Proving Temple's hypothesis for ¹Σ⁺, ³Σ⁺ and ³Π in LiH₂³⁺ (line, R = 0.8 bohr)

Two electrons move in the continuum around fixed nuclei: Li, H(1) and H(2) lie on a line in that order, with spacing R, where R = 0.8. In atomic units Ĥ = h₁ + h₂ + 1/r₁₂, with h = −∇²/2 − 3/r_Li − 1/r_H(1) − 1/r_H(2). Energies omit the nuclear repulsion, 1/0.8 + 3/0.8 + 3/1.6 = 6.875. The point group is C∞v, of whose rotations about the z axis only multiples of 45° are used to sort the states. In each of the sectors ¹Σ⁺ (totally symmetric), ³Σ⁺ and ³Π (transforming like x), the levels are E₀ ≤ E₁ ≤ …, with each multiplet counted once. How much repulsion must a bound on E₁ keep for Temple's inequality to bound E₀?

Bounds are rounded outwards (lower ones and ρ down, upper ones up). Gaps and widths come from the printed numbers, and the gaps are rounded up.

For a normalized ψ of K symmetrized correlated Gaussians, λ = ⟨Ĥ⟩ is an upper bound and r = (Ĥ − λ)ψ is the residual. If λ < ρ ≤ E₁, then (Ĥ − E₀)(Ĥ − ρ) ≥ 0, which gives Temple's E₀ ≥ λ − ‖r‖²/(ρ − λ). Even with half its kinetic energy, h is certified to stay above −11.4. So with T the electrons' kinetic energy and any s > 0, Ĥ + c ≥ (T + s)/2 for c = 22.8 + s/2. Dividing the product by Ĥ + c discounts the residual's short wavelengths, and gives the weighted bound E₀ ≥ λ − μ(ρ + c)/(ρ − λ) for a certified μ ≥ 2⟨r|(T + s)⁻¹|r⟩. Both norms are rounded up far enough to cover the rounding of λ.

The states of h below −0.6 are counted by the eigenvalues above 1 of its Birman–Schwinger kernel. Expanding that in 1950 Sturmians, with a bound on the rest, shows that eigenvalue number 31 is at most 0.965, so there are only 30: 10×σ + 6×π + 3×δ + φ. Gaussian orbitals |i⟩ approximate those, and 4×σ + 2×π more, marked °, allow for correlation. Bounds on their residuals prove h ≥ Σ eᵢ|i⟩⟨i| − 0.6(1 − P), where P projects on all 38. These are the main ones used below, with their radius about the centre of charge, their mean inverse distance from each kind of centre (which shows where they sit) and their e:

orbital | √⟨r²⟩ | ⟨1/r_Li⟩ | ⟨1/r_H(1)⟩ | ⟨1/r_H(2)⟩ | e
1σ | 0.689 | 2.95 | 1.39 | 0.68 | −6.439
2σ | 1.10 | 1.09 | 1.52 | 1.37 | −3.474
1π | 1.41 | 0.91 | 0.86 | 0.63 | −2.437
3σ | 1.89 | 0.85 | 0.69 | 0.49 | −2.119
4σ | 1.9 | 0.73 | 0.75 | 0.91 | −1.676
5σ | 2.6 | 0.52 | 0.57 | 0.54 | −1.427
2π | 2.3 | 0.55 | 0.56 | 0.57 | −1.411
3π | 3.2 | 0.45 | 0.44 | 0.36 | −1.179
6σ | 3.7 | 0.42 | 0.37 | 0.29 | −1.059
7σ | 4.1 | 0.37 | 0.37 | 0.43 | −0.888
4π | 3.7 | 0.33 | 0.32 | 0.34 | −0.801
5π | 4.5 | 0.31 | 0.31 | 0.31 | −0.786
10σ | 6.2 | 0.25 | 0.23 | 0.19 | −0.635
11σ° | 2.1 | 1.59 | 1.16 | 1.38 | −0.321
7π° | 2.2 | 1.01 | 1.03 | 0.76 | −0.151
12σ° | 2.3 | 1.18 | 1.69 | 1.06 | −0.130
8π° | 2.4 | 1.31 | 0.97 | 0.57 | −0.016
13σ° | 2.3 | 2.22 | 1.03 | 0.56 | 0.207

Without repulsion a configuration has its bare energy, the sum of its e. A state with an electron outside P is only known to lie above −6.439 − 0.6 = −7.039, a ceiling on every bound from these orbitals. Bazley's projection restores part of the repulsion: by Cauchy–Schwarz, 1/r₁₂ is at least the operator that is (Q r₁₂ Q)⁻¹ on a set Q of configurations and 0 elsewhere, so that replacement lowers every level. A bound is set either by an eigenvalue of the matrix inside Q or by something left outside. Q starts from the lowest two configurations. Each later step adds the lowest one outside if that holds the bound down, and otherwise the one that gains most at that step. The first few give a certificate: with their bare energies D on a diagonal and a rounded matrix M ≥ Q r₁₂ Q, completing squares in D + M⁻¹ − x leaves as many negative ones as there are eigenvalues below x. That is done with the exact M⁻¹ and shown rounded, without terms under 0.0005, and rounding M and x can leave it a little below the table's row for the same configurations. The conclusions use each table's last row, and not these short certificates. Each table also shows how far below λ the two bounds on E₀ fall with that ρ, rounded up.

¹Σ⁺ has 14·15/2 (σ⊗σ) + 8·9/2 (π⊗π) + 3·4/2 (δ⊗δ) + 1·2/2 (φ⊗φ) = 148 configurations. With K = 256 (47 s), λ = −11.16308840, ‖r‖² = 0.310, s = 5, c = 25.3 and μ = 1.30×10⁻⁶.

added to Q | its bare energy | ρ set by | ρ | ρ − λ | Temple gap | weighted gap
nothing |  | 1σ 2σ | −9.913 | 1.25008840 | 0.248 | 0.00001601
(1σ)² | −6.439 − 6.439 = −12.878 | 1σ 2σ | −9.913 | 1.25008840 | 0.248 | 0.00001601
1σ 2σ | −6.439 − 3.474 = −9.913 | Q's matrix | −9.075 | 2.08808840 | 0.149 | 0.00001011
1σ 4σ | −6.439 − 1.676 = −8.115 | Q's matrix | −9.046 | 2.11708840 | 0.147 | 0.00000999
1σ 11σ° | −6.439 − 0.321 = −6.760 | Q's matrix | −9.034 | 2.12908840 | 0.146 | 0.00000994
1σ 7σ | −6.439 − 0.888 = −7.327 | Q's matrix | −9.021 | 2.14208840 | 0.145 | 0.00000988
1σ 12σ° | −6.439 − 0.130 = −6.569 | Q's matrix | −9.010 | 2.15308840 | 0.144 | 0.00000984
all 148 |  | Q's matrix | −8.940 | 2.22308840 | 0.140 | 0.00000957

Dropping the repulsion already gives ρ > λ. For the first three, with x = −9.048:

rows of M | rows of M⁻¹, to four decimals | diagonal of D + M⁻¹ − x
0.731  −0.151  −0.058 | 1.4132  0.1910  0.0721 | −2.4168
−0.151  1.243  −0.333 | 0.1910  0.8675  0.1486 | 0.0025
−0.058  −0.333  2.019 | 0.0721  0.1486  0.5219 | 1.4549

The quadratic form is about −2.417(v₁ − 0.079v₂ − 0.030v₃)² + 1.457(v₃ + 0.106v₂)² + 0.0013v₂². Outside Q nothing is below 1σ 3σ at −8.558, so E₁ ≥ −9.048, against the table's −9.046.

³Σ⁺ has 14·13/2 (σ⊗σ) + 8·7/2 (π⊗π) + 3·2/2 (δ⊗δ) = 122 configurations. With K = 256 (46 s), λ = −9.1208909, ‖r‖² = 0.288, s = 5, c = 25.3 and μ = 5.01×10⁻⁶.

added to Q | its bare energy | ρ set by | ρ | ρ − λ | Temple gap | weighted gap
nothing |  | 1σ 3σ | −8.558 | 0.5628909 | 0.512 | 0.0001491
1σ 2σ | −6.439 − 3.474 = −9.913 | 1σ 3σ | −8.558 | 0.5628909 | 0.512 | 0.0001491
1σ 3σ | −6.439 − 2.119 = −8.558 | 1σ 4σ | −8.115 | 1.0058909 | 0.287 | 0.0000856
1σ 4σ | −6.439 − 1.676 = −8.115 | Q's matrix | −7.979 | 1.1418909 | 0.253 | 0.0000760
1σ 6σ | −6.439 − 1.059 = −7.498 | Q's matrix | −7.965 | 1.1558909 | 0.250 | 0.0000752
1σ 13σ° | −6.439 + 0.207 = −6.232 | Q's matrix | −7.955 | 1.1658909 | 0.248 | 0.0000746
1σ 10σ | −6.439 − 0.635 = −7.074 | Q's matrix | −7.946 | 1.1748909 | 0.246 | 0.0000741
all 122 |  | Q's matrix | −7.924 | 1.1968909 | 0.241 | 0.0000728

Dropping the repulsion already gives ρ > λ. For the first three, with x = −7.98:

rows of M | rows of M⁻¹, to four decimals | diagonal of D + M⁻¹ − x
1.411  −0.131  −0.267 | 0.7317  0.0542  0.0949 | −1.2013
−0.131  1.745  0.014 | 0.0542  0.5771  0.0031 | −0.0009
−0.267  0.014  2.050 | 0.0949  0.0031  0.5001 | 0.3651

The quadratic form is about −1.201(v₁ − 0.045v₂ − 0.079v₃)² + 0.373(v₃ + 0.020v₂)² + 0.0014v₂². Outside Q nothing is below 1σ 5σ at −7.866, so E₁ ≥ −7.98, against the table's −7.979.

³Π has 14·8 (σ⊗π) + 8·3 (π⊗δ) + 3·1 (δ⊗φ) = 139 configurations. With K = 256 (66 s), λ = −8.118922, ‖r‖² = 0.367, s = 5, c = 25.3 and μ = 1.89×10⁻⁵. This ψ also reaches ³Φ, which Bazley's bound puts above −7.039.

added to Q | its bare energy | ρ set by | ρ | ρ − λ | Temple gap | weighted gap
nothing |  | 1σ 2π | −7.850 | 0.268922 | 1.37 | 0.001227
1σ 1π | −6.439 − 2.437 = −8.876 | 1σ 2π | −7.850 | 0.268922 | 1.37 | 0.001227
1σ 2π | −6.439 − 1.411 = −7.850 | 1σ 3π | −7.618 | 0.500922 | 0.733 | 0.000668
1σ 3π | −6.439 − 1.179 = −7.618 | Q's matrix | −7.398 | 0.720922 | 0.510 | 0.000470
1σ 5π | −6.439 − 0.786 = −7.225 | Q's matrix | −7.390 | 0.728922 | 0.504 | 0.000465
1σ 7π° | −6.439 − 0.151 = −6.590 | Q's matrix | −7.381 | 0.737922 | 0.498 | 0.000459
1σ 8π° | −6.439 − 0.016 = −6.455 | Q's matrix | −7.379 | 0.739922 | 0.496 | 0.000458
all 139 |  | Q's matrix | −7.370 | 0.748922 | 0.491 | 0.000453

Dropping the repulsion already gives ρ > λ. For the first three, with x = −7.399:

rows of M | rows of M⁻¹, to four decimals | diagonal of D + M⁻¹ − x
1.475  −0.179  −0.366 | 0.7050  0.0506  0.0843 | −0.7720
−0.179  2.249  0.146 | 0.0506  0.4497  −0.0158 | −0.0013
−0.366  0.146  2.974 | 0.0843  −0.0158  0.3474 | 0.1284

The quadratic form is about −0.772(v₁ − 0.066v₂ − 0.109v₃)² + 0.138(v₃ − 0.075v₂)² + 0.0013v₂². Outside Q nothing is below 1σ 4π at −7.240, so E₁ ≥ −7.399, against the table's −7.398.

Below, E₀ is enclosed by λ and the smallest gap. Separate Ritz calculations bound E₁ from above. The width of E₀'s enclosure is given relative to the ionization energy (the ion's ground energy, from a separate trial function, less this level's upper bound: −6.438 + 11.163 = 4.725 for ¹Σ⁺, −6.438 + 9.120 = 2.682 for ³Σ⁺, −6.438 + 8.118 = 1.680 for ³Π).

sector | leading configurations of E₀ → E₁ (uncertified) | E₀ | width | E₁ | E₁ − E₀
¹Σ⁺ | (1σ)² (97%) → 1σ 2σ (93%) | [−11.16309797, −11.16308840] | 0.00020% | [−8.94, −8.881] | [2.223, 2.283]
³Σ⁺ | 1σ 2σ (98%) → 1σ 3σ (95%) | [−9.1209637, −9.1208909] | 0.0027% | [−7.924, −7.911] | [1.196, 1.210]
³Π | 1σ 1π (96%) → 1σ 2π (91%) | [−8.119375, −8.118922] | 0.027% | [−7.37, −7.353] | [0.748, 0.767]

The second Ritz value of ψ's Gaussians, −7.339 in ³Π, is above E₁ and would be a false ρ. The lowest triplet is ³Σ⁺, as the same methods give ³Π ≥ −8.119375, ³Δ ≥ −7.284 and at least −7.039 in every other sector.